Bounds from concavity in the spinless t–V model on the chain of linked triangles at n = 1/2

Spinless fermions move on an infinite one-dimensional lattice with sites A, B and C in each cell. Each cell's bonds, with the far end's cell offset in brackets, are of three types:
  α (in triangles): A–B, B–C
  β (in triangles): A–C
  γ (links): C–A(1)
Coordination numbers are 3 for A and C, and 2 for B.

  H = Σ_bonds [−t T_ij + V q_i q_j],

with T_ij = c†_i c_j + h.c. and q_i = n_i − ½. Here t = 1 and V = 2. There are n = 1/2 fermions per site, or 3/2 per cell, and e is the ground-state energy per site. What do energy bounds at other values of V prove about w = ⟨∂H/∂V⟩ per site, in any ground state at V = 2?

Bounds on e and w are rounded outwards (lower ones down, upper ones up). Gaps come from the printed numbers.

Here w = (2/3)⟨q_i q_j on α bonds⟩ + (1/3)⟨q_i q_j on β bonds⟩ + (1/3)⟨q_i q_j on γ bonds⟩, averaged over equivalent terms. The ground state at V = 2 is a trial state at any other V, so e(V) ≤ e(2) + (V − 2)w. A lower bound at a larger V therefore limits w from below, and one at a smaller V from above.

Lower bounds come from Anderson's argument. In a symmetry-averaged state equivalent terms have equal means, so one cell of H − μ Σ q_i has the same mean as any cluster operator h with the same total coefficient for each type of term. That mean is at least the lowest level of h over all particle numbers. The equivalent sites are A ~ C. The coefficients are optimized on the sites A0 B0 C0 A1 B1 C1, and then on A0 B0 C0 A1 B1 C1 A2 B2 C2 A3 B3 C3 A4, in 4 s a point. Sites are named by position, so B1 is site B of cell 1. Upper bounds are from matrix-product states of bond dimension up to 56. The gap between the two is given relative to the energy that the upper bound gains over uncorrelated sites, filled at random. These have energy 0.

At V = 2, with sites numbered from 1 as listed, the coefficients on six sites, at μ = 0.71, round to
  h = −0.39(T_12 + T_56)/2 − 1.61(T_23 + T_45)/2 − (T_13 + T_46)/2 − T_34 + 1.67(q_1 q_2 + q_5 q_6)/2 + 2.33(q_2 q_3 + q_4 q_5)/2 + 2(q_1 q_3 + q_4 q_6)/2 + 2 q_3 q_4 − 0.25(q_1 + q_6)/2 − 1.17(q_3 + q_4)/2 − 0.71(q_2 + q_5)/2.
With 0, 1, 2, … fermions the lowest levels are about 3.06, −0.95, −2.744, −2.782, −2.765, −1.94, 0.93. The proved minimum gives e ≥ −2.7816/3 = −0.9272. A separate certificate, not shown, has less rounded coefficients, and its own minimum over all particle numbers gives −0.9267.

At V = 4, the coefficients on six sites, at μ = 0.58, round to
  h = −0.33(T_12 + T_56)/2 − 1.67(T_23 + T_45)/2 − (T_13 + T_46)/2 − T_34 + 3.44(q_1 q_2 + q_5 q_6)/2 + 4.56(q_2 q_3 + q_4 q_5)/2 + 4(q_1 q_3 + q_4 q_6)/2 + 4 q_3 q_4 − 0.13(q_1 + q_6)/2 − 1.03(q_3 + q_4)/2 − 0.58(q_2 + q_5)/2.
The levels are about 4.87, −1.05, −3.530, −3.577, −3.48, −1.78, 3.13. The proved minimum gives e ≥ −3.5767/3 ≥ −1.1923. A separate certificate with less rounded coefficients gives −1.1917.

The table's other lower bounds, including all those on 13 sites, come from separate certificates that are not shown. Unless stated otherwise, what follows uses the better lower bound in each row.
V | lower bound, 6 sites | lower bound, 13 sites | upper bound | gap
0 | −0.6911 | −0.6802 | – | –
0.5 | −0.7466 | −0.7309 | – | –
1 | −0.8045 | −0.7857 | −0.7794 | 0.81%
1.5 | −0.8646 | −0.8435 | – | –
2 | −0.9267 | −0.9037 | −0.8960 | 0.86%
3 | −1.0562 | −1.0300 | – | –
4 | −1.1917 | −1.1626 | −1.1532 | 0.82%
6 | −1.4761 | −1.4423 | – | –
8 | −1.7734 | −1.7360 | – | –

The chords from V = 2 are:
  to 0: w ≤ (−0.8960 + 0.6802)/2 ≤ −0.107
  to 0.5: w ≤ (−0.8960 + 0.7309)/1.5 ≤ −0.110
  to 1: w ≤ (−0.8960 + 0.7857) ≤ −0.110
  to 1.5: w ≤ (−0.8960 + 0.8435)/0.5 ≤ −0.105
  to 3: w ≥ (−1.0300 + 0.8960) ≥ −0.134
  to 4: w ≥ (−1.1626 + 0.8960)/2 ≥ −0.134
  to 6: w ≥ (−1.4423 + 0.8960)/4 ≥ −0.137
  to 8: w ≥ (−1.7360 + 0.8960)/6 ≥ −0.140
So −0.134 ≤ w ≤ −0.110, from V = 4 and 1. The trial state has −0.121 (uncertified). With six sites the range is −0.146 to −0.102. The short chord to 1.5 is not the best, and over so small a step the gap 0.0077 amounts to 0.015 in w.

At V = 1 the best chords go to 2 and 0: w ≥ (−0.9037 + 0.7794) ≥ −0.125 and w ≤ (−0.7794 + 0.6802) ≤ −0.099, against −0.111 in the trial state.
At V = 4 the best chords go to 6 and 2: w ≥ (−1.4423 + 1.1532)/2 ≥ −0.145 and w ≤ (−1.1532 + 0.9037)/2 ≤ −0.124, against −0.135 in the trial state.
These two ranges overlap, so they do not prove that w changes at all. Concavity also fills in the table: e(2.5) is at least the average of −0.9037 and −1.0300, so at least −0.9669, and at most −0.8960 + 0.5 × (−0.110) ≤ −0.9510.